Two coupled potential curves

(a) A particle on the line with two internal states has H = −d²/dx² + [[V₁, C], [C, V₂]] (ħ²/2m = 1), with V₁ = x² + 2x, V₂ = x² − x + 4 and C = 3. Enclose its lowest energy E₀.
(b) As in (a), with V₂ = x² − 2x + 4.
(c) As in (a), with V₂ = x² − 4x + 4.

Bounds are rounded outwards (lower ones down, upper ones up). Gaps and percentages come from the rounded numbers as printed.

(a) Each channel obeys −d²/dx² ≥ W′ − W² with a W of its own. So with Uᵢ = Vᵢ + Wᵢ′ − Wᵢ², H ≥ E if U₁ > E and (U₁ − E)(U₂ − E) ≥ C² everywhere.

The uncoupled oscillators' W₁ = x + 1 and W₂ = x − 1/2 give the constants 0 and 19/4, so E₀ ≥ 19/8 − √((19/8)² + 9) = 19/8 − √937/8 > −1.4514.

Take W₁ = W₂ = 7x/8 + 5/8, and E = −4/3. Then
  U₁ − E = 15x²/64 + 29x/32 + 349/192 = (15/64)(x + 29/15)² + 113/120
  U₂ − E = 15x²/64 − 67x/32 + 1117/192
  (U₁ − E)(U₂ − E) − C² = 225x⁴/4096 − 285x³/1024 − 221x²/2048 + 4505x/3072 + 58057/36864 = (225/4096)(x² − 38x/15 − 5)² + (91/1024)(x + 115/273)² + 17317/93184
so E₀ ≥ −4/3 > −1.3334.

Upper bound. Put exp(−a(x − bᵢ)²/2) in channel i, with overlap exp(−a(b₁ − b₂)²/4). For a = 1, b₁ = −5/6 and b₂ = −1/2, the channels' energies are 1/2 + 1/2 − 35/36 = 1/36 and 1/2 + 1/2 + 19/4 = 23/4, and their coupling is 3e^(−1/36). So E₀ ≤ 26/9 − √((103/36)² + 9e^(−1/18)) < −1.1976.

So −1.3334 ≤ E₀ ≤ −1.1976, a gap of 14% of the height above the lower adiabatic curve's minimum (0.946). Numerically (uncertified) E₀ ≈ −1.20011. On the same scale the lower bounds −1.4514 and −1.3334 miss it by 27% and 14%, and the upper by 0.27%.

(b) The uncoupled oscillators' W₁ = x + 1 and W₂ = x − 1 give the constants 0 and 4, so E₀ ≥ 2 − √(2² + 9) = 2 − √13 > −1.606.

Take W₁ = W₂ = 3x/4 + 1/2, and E = −4/3. Then
  U₁ − E = 7x²/16 + 5x/4 + 11/6 = (7/16)(x + 10/7)² + 79/84
  U₂ − E = 7x²/16 − 11x/4 + 35/6
  (U₁ − E)(U₂ − E) − C² = 49x⁴/256 − 21x³/32 − x²/12 + 9x/4 + 61/36 = (49/256)(x² − 12x/7 − 8/3)² + (3/8)(x + 2/3)² + 1/6
so E₀ ≥ −4/3 > −1.334.

For a = 1, b₁ = −4/5 and b₂ = −2/5, the channels' energies are 1/2 + 1/2 − 24/25 = 1/25 and 1/2 + 1/2 + 124/25 = 149/25, and their coupling is 3e^(−1/25). So E₀ ≤ 3 − √((74/25)² + 9e^(−2/25)) < −1.131.

So −1.334 ≤ E₀ ≤ −1.131, a gap of 22% of the height above the lower adiabatic curve's minimum (0.910). Numerically (uncertified) E₀ ≈ −1.1370. On the same scale the lower bounds −1.606 and −1.334 miss it by 52% and 22%, and the upper by 0.66%.

(c) The uncoupled oscillators' W₁ = x + 1 and W₂ = x − 2 give the constants 0 and 1, so E₀ ≥ 1/2 − √((1/2)² + 9) = 1/2 − √37/2 > −2.542.

Take W₁ = W₂ = x/2, and E = −5/3. Then
  U₁ − E = 3x²/4 + 2x + 13/6 = (3/4)(x + 4/3)² + 5/6
  U₂ − E = 3x²/4 − 4x + 37/6
  (U₁ − E)(U₂ − E) − C² = 9x⁴/16 − 3x³/2 − 7x²/4 + 11x/3 + 157/36 = (9/16)(x² − 4x/3 − 5/2)² + (1/16)(x − 2/3)² + 157/192
so E₀ ≥ −5/3 > −1.667.

Take W₁ = 2x/3 + 1/2 and W₂ = x/3 − 1/3, and E = −4/3. Then
  U₁ − E = 5x²/9 + 4x/3 + 7/4 = (5/9)(x + 6/5)² + 19/20
  U₂ − E = 8x²/9 − 34x/9 + 50/9
  (U₁ − E)(U₂ − E) − C² = 40x⁴/81 − 74x³/81 − 32x²/81 + 43x/54 + 13/18 = (x − 3/2)²[(40/81)(x + 23/40)² + 59/2160] + (1/144)(x + 13/2)²
so E₀ ≥ −4/3 > −1.334.

For a = 2/3, b₁ = −2/3 and b₂ = 1/3, the channels' energies are 1/3 + 3/4 − 8/9 = 7/36 and 1/3 + 3/4 + 25/9 = 139/36, and their coupling is 3e^(−1/6). So E₀ ≤ 73/36 − √((11/6)² + 9e^(−1/3)) < −1.104.

So −1.334 ≤ E₀ ≤ −1.104, a gap of 31% of the height above the lower adiabatic curve's minimum (0.754). Numerically (uncertified) E₀ ≈ −1.1367. On the same scale the lower bounds −2.542, −1.667 and −1.334 miss it by 186%, 70% and 26%, and the upper by 4.3%.